Raising a 2-RDM bound without knowing the answer: 8 electrons in 7 orbitals of Zn(O)H⁻ with its Zn–H bond stretched to 2.05 Å

Zn(O)H⁻, linear at the metal, with its Zn–H bond stretched from 1.58 to 2.05 Å. It lies along z. Bond lengths in Å: Zn–O 1.63. We keep 8 electrons in 7 localized RHF/def2-SVP orbitals, and freeze the other 32. Filled in the mean field: 1 = σ(Zn–O), 2 = px(O), 3 = py(O), 4 = σ(Zn–H). Empty: 5 = σ*(Zn–H), 6 = px(Zn), 7 = py(Zn).

H = Σ h_pq E_pq + ½ Σ (pq|rs)(E_pq E_rs − δ_qr E_ps), where E_pq = a_p†a_q + b_p†b_q, and a and b annihilate up and down electrons. Our bounds are for this finite model, defined by these rounded integrals, with h_pq = h_qp, (pq|rs) = (qp|rs) = (rs|pq) and all others zero. Repulsion integrals under 4 were replaced by their mean field. All energies are in millihartree.
h11 = −3946, h22 = −3411, h33 = −3411, h44 = −1677, h55 = −1660, h66 = −1915, h77 = −1915, h14 = 27, h15 = 374, h26 = 521, h37 = 521, h45 = −99
(11|11) = 743, (11|22) = 608, (11|33) = 608, (11|44) = 186, (11|55) = 268, (11|66) = 356, (11|77) = 356, (22|22) = 665, (22|33) = 602, (22|44) = 162, (22|55) = 235, (22|66) = 333, (22|77) = 316, (33|33) = 665, (33|44) = 162, (33|55) = 235, (33|66) = 316, (33|77) = 333, (44|44) = 471, (44|55) = 413, (44|66) = 245, (44|77) = 245, (55|55) = 414, (55|66) = 294, (55|77) = 294, (66|66) = 356, (66|77) = 317, (77|77) = 356
(12|12) = 79, (13|13) = 79, (15|15) = 29, (16|16) = 17, (17|17) = 17, (23|23) = 32, (25|25) = 5, (26|26) = 65, (27|27) = 6, (35|35) = 5, (36|36) = 6, (37|37) = 65, (45|45) = 106, (46|46) = 15, (47|47) = 15, (56|56) = 34, (57|57) = 34, (67|67) = 20
(11|14) = −10, (11|15) = −103, (11|26) = −100, (11|37) = −100, (11|45) = 39, (22|14) = −9, (22|15) = −84, (22|26) = −140, (22|37) = −122, (22|45) = 31, (33|14) = −9, (33|15) = −84, (33|26) = −122, (33|37) = −140, (33|45) = 31, (44|14) = −8, (44|15) = 30, (44|26) = 23, (44|37) = 23, (44|45) = −97, (55|15) = 19, (55|26) = 12, (55|37) = 12, (55|45) = −57, (66|14) = 7, (66|15) = −5, (66|37) = −5, (66|45) = 42, (77|14) = 7, (77|15) = −5, (77|26) = −5, (77|45) = 42
(12|16) = −7, (12|25) = −8, (12|46) = 8, (12|56) = 13, (13|17) = −7, (13|35) = −8, (13|47) = 8, (13|57) = 13, (14|15) = 4, (14|26) = 7, (14|37) = 7, (14|45) = 12, (15|26) = 31, (15|37) = 31, (15|45) = −6, (16|25) = 5, (16|46) = 8, (16|56) = 14, (17|35) = 5, (17|47) = 8, (17|57) = 14, (23|27) = −9, (23|36) = −9, (23|67) = 9, (24|56) = 4, (25|46) = 4, (25|56) = 6, (26|37) = 53, (27|36) = 6, (34|57) = 4, (35|47) = 4, (35|57) = 6, (46|56) = 21, (47|57) = 21

We want a good lower bound on the energy E of the lowest singlet, and will compare with a trial state only at the end. The variational 2-RDM (two-electron reduced density matrix) lower bound, or bootstrap, is a semidefinite program. Its unknowns are the one- and two-body moments (expectation values), and it minimizes ⟨H⟩ under conditions that the true state meets. The moments that it finds, the minimizer, need not be those of any state. They can be taken real, and averaged over spin rotations and the changes of orbitals' signs that leave H unchanged. We start with the sum rules ⟨N⟩ = 8, ⟨E_pq N⟩ = 8⟨E_pq⟩ and ⟨S²⟩ = 0, and with ⟨O†O⟩ ≥ 0 for every O that removes two electrons (the P condition), adds two (Q) or moves one (G). At each step we try further conditions, going on to larger ones, up to a limit, if none gains much. We shortlist them by their results, and from that list keep the cheapest that gains at least three quarters as much as the best.

For orbital 1, say, α1 = a1†a1, β1 = b1†b1, α1′ = 1 − α1, n1 = E11, m1 = 2 − n1, S1 is its spin, and z1, s1 and d1 project on zero, single and double occupation. Numbers are computed in floating point unless they are called proved. Proved bounds are rounded outwards. Unproved energies and gains can be off by 1 in their last digit, as we round them so that they add up. Working uses the printed numbers, an expectation value given without working uses the unrounded moments, and a 0 may be a small number rounded.

Step 1. P, Q and G give −13457.102. We show a few of the moments, rounded, in units of 10⁻⁴.
moment | meaning | minimizer
n5 | electrons in σ*(Zn–H) | 377
m4 | holes in σ(Zn–H) | 371
n6 | electrons in px(Zn) | 355
m4n5 | holes in σ(Zn–H) times electrons in σ*(Zn–H) | 732
m2n6 | holes in px(O) times electrons in px(Zn) | 474
m3n7 | holes in py(O) times electrons in py(Zn) | 474
S2·S6 | spin correlation of px(O) and px(Zn) | −138
S3·S7 | spin correlation of py(O) and py(Zn) | −138
S6·S7 | spin correlation of px(Zn) and py(Zn) | −19
E54² | a pair from σ(Zn–H) to σ*(Zn–H) | −2600
E62E73 | electrons from px(O) to px(Zn) and from py(O) to py(Zn) | −2191
E62² | a pair from px(O) to px(Zn) | −1413

Erdahl's T1 condition is ⟨O†O + OO†⟩ ≥ 0 for any sum O of products of three annihilators. The three-body terms cancel. T2 is like T1, but for products of a creator followed by two annihilators. The negative eigenvalues of the whole T1 matrix, over spin orbitals, add up to −789 in those units, with most weight on products of the orbitals 456 (12%), 457 (12%), 245 (8%) and 345 (8%). Those of T2 add up to −3779, led by 4†15 (4%), 4†45 (4%), 2†45 (3%) and 3†45 (3%).

To find the numbered tests, we scan thousands of simple inequalities at the minimizer, and pick a few that it breaks, favouring short ones with a large estimated gain.

(1) X = n7 − m3, the electrons in py(O) and py(Zn) less 2, takes integer values, so X² ≥ X.
⟨X⟩ = ⟨n7 − m3⟩ = 355 − 330 = 25
⟨X²⟩ = ⟨m3 + n7 + 2 z3 + 2 d7 − 2 m3n7⟩ = 330 + 355 + 2(61) + 2(78) − 2(474) = 15
⟨½X(X − 1)⟩ = ½(15) − ½(25) = −5, which is impossible.

(2) This tests the amplitude for moving a pair from σ(Zn–H) to σ*(Zn–H) with the T2 operators u = b4†a1a5, v = b1†a4a5 and w = b5†a1a4, writing (u,v) for ⟨u†v + vu†⟩.
(u,u) = ⟨α1β4′α5 + α1′β4α5′⟩ = ⟨½ m1 − ¼ m1m4 − ¼ m1n5 + ¼ m4n5 + ⅓ S1·S4 + ⅓ S1·S5 + ⅓ S4·S5⟩ = ½(57) − ¼(75) − ¼(84) + ¼(732) + ⅓(−5) + ⅓(−18) + ⅓(−1) ≈ 164
(v,v) = ⟨β1′α4α5 + β1α4′α5′⟩ = ⟨½ m4 − ¼ m1m4 + ¼ m1n5 − ¼ m4n5 + ⅓ S1·S4 + ⅓ S1·S5 + ⅓ S4·S5⟩ = ½(371) − ¼(75) + ¼(84) − ¼(732) + ⅓(−5) + ⅓(−18) + ⅓(−1) = −3.25, which is already impossible
(w,w) = ⟨α1α4β5′ + α1′α4′β5⟩ = ⟨1 − ½ m1 − ½ m4 − ½ n5 + ¼ m1m4 + ¼ m1n5 + ¼ m4n5 + ⅓ S1·S4 + ⅓ S1·S5 + ⅓ S4·S5⟩ = 10000 − ½(57) − ½(371) − ½(377) + ¼(75) + ¼(84) + ¼(732) + ⅓(−5) + ⅓(−18) + ⅓(−1) ≈ 9812
(u,v) = ⟨−a4†b4†b1a1⟩ = ⟨−½ E41²⟩ = −½(59) = −29.5
(u,w) = ⟨−a5†b5†b4a4⟩ = ⟨−½ E54²⟩ = −½(−2600) = 1300
(v,w) = ⟨a5†b5†b1a1⟩ = ⟨½ E51²⟩ = ½(−377) = −188.5
For O = 9u + 8v − w, (O,O) = 81(164) + 64(−3.25) + 9812 + 144(−29.5) − 18(1300) − 16(−188.5) = −1744, which is impossible.

(3) An odd number of electrons in σ(Zn–O), σ(Zn–H) and σ*(Zn–H) leaves a net spin. With Y = m1 + m4 − n5 − 1 and T = S1 + S4 + S5, Y + 2Tz is odd, so its square is at least 1, and averaging over rotations gives 3Y² + 4T² ≥ 3.
⟨Y²⟩ = ⟨1 − m1 − m4 + 3 n5 + 2 z1 + 2 z4 + 2 d5 + 2 m1m4 − 2 m1n5 − 2 m4n5⟩ = 10000 − 57 − 371 + 3(377) + 2(7) + 2(183) + 2(178) + 2(75) − 2(84) − 2(732) = 9957
⟨T²⟩ = ⟨¾ s1 + ¾ s4 + ¾ s5 + 2 S1·S4 + 2 S1·S5 + 2 S4·S5⟩ = ¾(44) + ¾(6) + ¾(20) + 2(−5) + 2(−18) + 2(−1) = 4.5
⟨3Y² + 4T² − 3⟩ = 3(9957) + 4(4.5) − 30000 = −111, which is impossible.

T2′ extends T2 by letting each of its two squares add its own single annihilators, on any of the same orbitals, to O. Braces limit O to some orbitals. Three sets in braces give the orbitals for each of O's three factors. Doublet or quartet limits O to that spin. We can ask that a few orbitals have a positive reduced density matrix, with only the electron numbers and spins that the other orbitals can complete. Its higher moments are new unknowns, shared with any other condition on those orbitals.
A condition's cost is its number of Lagrange multipliers: one for an equation or inequality, and r(r + 1)/2 for each spin block with r rows, which makes 3724 for P, Q and G. Its least eigenvalue is that of its matrix at the current minimizer, in the moments' units, with a row for each distinct product of operators. Its gain is the rise in the bound when we add it and solve again. A density matrix has a row for each allowed state. Higher moments are chosen to make the least eigenvalue as large as possible, even where kept conditions share them.
To search for good orbitals for a type of condition, we estimate the gains of many choices, solve with up to three of the most promising, and list the best. Other candidates may just take the orbitals of a numbered test. In all we solve with 19 conditions, and list 10.
condition | cost | least eigenvalue | gain
(3) alone | 1 | – | 0.089
(2) with any coefficients | 6 | −12 | 0.215
(1) for every choice of orbitals | 21 | – | 0.007
T1 on {1,4,5} | 37 | −13 | 0.293
density matrix of {1,4,5} | 105 | −2.0 | 0.678
(2) for every choice of orbitals | 210 | – | 0.184
doublet T1 on {1,4}{4,5}{1,2,5,6} | 253 | −27 | 0.610
T1 on {4}{1,4,5}{1,2,5,6,7} | 259 | −26 | 0.614
T2 on {1,2,3,5,6}†{4}{1,5} | 265 | −21 | 0.331
T2′ on {1,4}†{1,4}{1,4,5} | 274 | −8.6 | 0.230
We keep the density matrix of {1,4,5}, and the bound rises to −13456.424.

Step 2. From here on we mostly pick moments that have changed a lot, or that a test below depends on.
moment | meaning | last minimizer | minimizer
m1m4 | holes in σ(Zn–O) times holes in σ(Zn–H) | 75 | 31
S2·S4 | spin correlation of px(O) and σ(Zn–H) | 5 | −5
E42E65 | electrons from px(O) to σ(Zn–H) and from σ*(Zn–H) to px(Zn) | −110 | −137
E43E75 | electrons from py(O) to σ(Zn–H) and from σ*(Zn–H) to py(Zn) | −110 | −137
E72E63 | electrons from px(O) to py(Zn) and from py(O) to px(Zn) | 874 | 907

The negative eigenvalues of T1 add up to −548, led by 456 (14%), 457 (14%), 245 (5%) and 345 (5%). Those of T2 add up to −2719, led by 4†45 (4%), 2†45 (3%), 3†45 (3%) and 5†45 (3%).

(4) This tests the amplitude for moving two electrons from px(O) and σ*(Zn–H) to σ(Zn–H) and px(Zn) with the T2 operators u = b4†a4a5, v = b2†a4a6 and w = b3†a4a7.
(u,u) = ⟨α4β4′α5 + α4′β4α5′⟩ = ⟨½ m4 − z4 + ⅔ S4·S5⟩ = 10
(v,v) = ⟨β2′α4α6 + β2α4′α6′⟩ = ⟨½ m4 − ¼ m2m4 + ¼ m2n6 − ¼ m4n6 + ⅓ S2·S4 + ⅓ S2·S6 + ⅓ S4·S6⟩ = 179
(w,w) = ⟨β3′α4α7 + β3α4′α7′⟩ = ⟨½ m4 − ¼ m3m4 + ¼ m3n7 − ¼ m4n7 + ⅓ S3·S4 + ⅓ S3·S7 + ⅓ S4·S7⟩ = 179
(u,v) = ⟨−a6†b4†b2a5⟩ = ⟨−⅓ E42E65 − ⅙ E62E45⟩ = 46
(u,w) = ⟨−a7†b4†b3a5⟩ = ⟨−⅓ E43E75 − ⅙ E73E45⟩ = 46
(v,w) = ⟨−a7†b2†b3a6⟩ = ⟨−⅓ E23E76 − ⅙ E73E26⟩ = 11
For O = 5u − v − w, (O,O) = 25(10) + 179 + 179 − 10(46) − 10(46) + 2(11) = −290, which is impossible.

A triangle inequality says that the probabilities of an occupation pattern on three spin orbitals and of its opposite have a nonnegative sum.
We solve with 37 conditions, and list 12. From a long list like this one we also drop some at random, but never the best of all.
condition | cost | least eigenvalue | gain
(4) alone | 1 | – | 0.092
(4) with any coefficients | 6 | −11 | 0.092
T1 on {4,5,7} | 37 | −11 | 0.025
T1 on {4}{1,4,5}{1,2,5,6,7} | 259 | −16 | 0.146
T2 on {2,3,6,7}†{1,5}{4,5} | 484 | −14 | 0.327
T2′ on {3,4,5} | 606 | −14 | 0.041
all triangle inequalities | 728 | −3.2 | 0.015
T1 on {1,3,4,5,7} | 875 | −25 | 0.303
density matrix of {4,5,6,7} | 902 | −0.97 | 0.538
T2 on {2,3,4,5,6,7}†{4,5}{1,3,5} | 2676 | −16 | 0.358
T1 on {1,3,4,5,6,7} | 2695 | −26 | 0.493
T1 on {5,6,7}{2,4,5,6,7}{1,2,3,4,6,7} | 3646 | −22 | 0.715
We keep the density matrix of {4,5,6,7}, and the bound rises to −13455.886.

Step 3.
moment | meaning | last minimizer | minimizer
n5 | electrons in σ*(Zn–H) | 396 | 391
m2m4 | holes in px(O) times holes in σ(Zn–H) | 150 | 40
m3m4 | holes in py(O) times holes in σ(Zn–H) | 150 | 40
S1·S5 | spin correlation of σ(Zn–O) and σ*(Zn–H) | −16 | −22
E62 | an electron from px(O) to px(Zn) | 644 | 633

The negative eigenvalues of T1 add up to −244, led by 245 (11%), 345 (11%), 167 (7%) and 145 (7%). Those of T2 add up to −1092, led by 6†45 (4%), 7†45 (4%), 5†56 (3%) and 5†57 (3%).

(5) This tests the amplitude for moving two electrons from px(O) and σ*(Zn–H) to σ(Zn–H) and px(Zn) with the T2 operators u = b5†a4a5, v = b1†a1a4, w = b6†a2a5 and x = b7†a3a5.
(u,u) = ⟨α4α5β5′ + α4′α5′β5⟩ = ⟨½ n5 − d5 + ⅔ S4·S5⟩ = 17
(v,v) = ⟨α1β1′α4 + α1′β1α4′⟩ = ⟨½ m1 − z1 + ⅔ S1·S4⟩ = 15
(w,w) = ⟨α2α5β6′ + α2′α5′β6⟩ = ⟨½ n5 − ¼ m2n5 + ¼ m2n6 − ¼ n5n6 + ⅓ S2·S5 + ⅓ S2·S6 + ⅓ S5·S6⟩ = 233
(x,x) = ⟨α3α5β7′ + α3′α5′β7⟩ = ⟨½ n5 − ¼ m3n5 + ¼ m3n7 − ¼ n5n7 + ⅓ S3·S5 + ⅓ S3·S7 + ⅓ S5·S7⟩ = 233
(u,v) = ⟨a1†b5†b1a5⟩ = ⟨−⅔ S1·S5⟩ = 15
(u,w) = ⟨−a4†b6†b5a2⟩ = ⟨−⅓ E42E65 − ⅙ E62E45⟩ = 40
(u,x) = ⟨−a4†b7†b5a3⟩ = ⟨−⅓ E43E75 − ⅙ E73E45⟩ = 40
(v,w) = 0
(v,x) = 0
(w,x) = ⟨−a2†b7†b6a3⟩ = ⟨−⅓ E23E76 − ⅙ E73E26⟩ = 15
For O = 9u − 7v − w − x, (O,O) = 81(17) + 49(15) + 233 + 233 − 126(15) − 18(40) − 18(40) + 14(0) + 14(0) + 2(15) = −722, which is impossible.

We solve with 12 conditions, and list 8.
condition | cost | least eigenvalue | gain
(5) alone | 1 | – | 0.153
density matrix of {2,4,5,6} | 902 | −0.20 | 0.094
T2 on {1,5,6,7}†{1,5}{2,3,4} | 1476 | −5.6 | 0.167
doublet T1 on {1,5,7}{1,2,3,6,7}{1,3,4,5,6} | 3570 | −7.8 | 0.319
T2 on {1,4,5,7}†{1,4,5}{1,3,5,7} | 3906 | −12 | 0.224
T1 on {5,6,7}{1,2,3,5,6}{1,2,3,4,6,7} | 4412 | −6.8 | 0.376
all of T1 | 6958 | −11 | 0.557
T2 on {1,2,3,6,7}†{3,4,5}{2,4,5,6,7} | 10345 | −9.6 | 0.261
We keep all of T1, and the bound rises to −13455.329.

Step 4.
moment | meaning | last minimizer | minimizer
n6 | electrons in px(Zn) | 334 | 321
n7 | electrons in py(Zn) | 334 | 321
S6·S7 | spin correlation of px(Zn) and py(Zn) | −20 | −13
E72² | a pair from px(O) to py(Zn) | −53 | −73
E23E76 | electrons from py(O) to px(O) and from px(Zn) to py(Zn) | −271 | −259

The whole T1 matrix has hardly any negative part. The negative eigenvalues of T2 add up to −208, led by 4†15 (5%), 5†45 (3%), 4†45 (3%) and 5†56 (3%).

We solve with 8 conditions, and list 6.
condition | cost | least eigenvalue | gain
T1 on {1,2,3,4,5,6} | 2695 | 0.14 | 0.000
T1 on {5,6,7}{1,2,3,5,6}{1,2,3,4,6,7} | 4412 | 0.03 | 0.000
T2 on {1,3,4,5,7}†{1,4,5,7}{1,3,4,5,7} | 8535 | −2.1 | 0.052
quartet T2 | 10878 | −2.3 | 0.175
T2′ on {1,3,4,5,6,7} | 30201 | −5.7 | 0.182
T2 on {1,2,3,4,5,6,7}†{1,5,6,7}{1,2,3,4,5} | 39018 | −2.8 | 0.242
The last addition has cut the gain of T1 on {5,6,7}{1,2,3,5,6}{1,2,3,4,6,7} from 0.376 to 0.000. We keep T2′ on {1,3,4,5,6,7}, and the bound rises to −13455.147.

Step 5.
moment | meaning | last minimizer | minimizer
m3m4 | holes in py(O) times holes in σ(Zn–H) | 37 | 29
m4n7 | holes in σ(Zn–H) times electrons in py(Zn) | 46 | 35
n5n7 | electrons in σ*(Zn–H) times electrons in py(Zn) | 52 | 40
E64² | a pair from σ(Zn–H) to px(Zn) | −173 | −192
E61E52 | electrons from σ(Zn–O) to px(Zn) and from px(O) to σ*(Zn–H) | 252 | 225

The negative eigenvalues of T2 add up to −104, led by 6†26 (6%), 4†45 (5%), 4†15 (5%) and 4†44 (3%).

condition | cost | least eigenvalue | gain
all triangle inequalities | 728 | 0.86 | 0.000
T2 on {1,2,3,4,5,6,7}†{1,5,6,7}{1,2,3,4,5} | 39018 | −1.5 | 0.093
We keep T2 on {1,2,3,4,5,6,7}†{1,5,6,7}{1,2,3,4,5}, and the bound rises to −13455.054.

We stop here, as the conditions' gains have become small next to their total so far.

How much is still missing? The bound has risen by 2.048, while the sum of T2's negative eigenvalues, in units of 10⁻⁴, has gone from −3779 to −49. But that sum can't see what T2 itself misses, so a small one doesn't mean a small gap. To know, we need an upper bound.
A configuration lists the number of electrons in each orbital. The upper bound comes from a trial state, here the lowest singlet eigenvector, at −13454.706. Its main configurations, with their weights rounded down, are 2222000 94.7%, 2220200 1.6%, 2112011 1.2%, 2022020 0.48%, 2202002 0.48%, 2122010 0.37%. So the gap was 2.396 and is now 0.348, with 85% of it closed.

These five additions cost 77184. Leaving out each addition in turn would lose 0.003, 0.005, 0.035, 0.033 and 0.093. For comparison, P, Q and G would leave 0.742 with all of T1 at a cost of 6958, or 0.063 with all of T2′ at a cost of 74781.

For the conditions that we kept, the Lagrange multipliers write H as a constant plus terms with nonnegative expectation values (a sum-of-squares certificate, too long to print). Rounding them and the trial state, checking in exact arithmetic and rounding the result outwards proves −13455.055 ≤ E ≤ −13454.706.
Evaluating the certificate in the trial state shows where the remaining gap is, rounded so as to add up: 0.007 in P, 0.035 in Q, 0.050 in G, 0.002 in the density matrix of {1,4,5}, 0.005 in the density matrix of {4,5,6,7}, 0.017 in all of T1, 0.056 in T2′ on {1,3,4,5,6,7} and 0.176 in T2 on {1,2,3,4,5,6,7}†{1,5,6,7}{1,2,3,4,5}.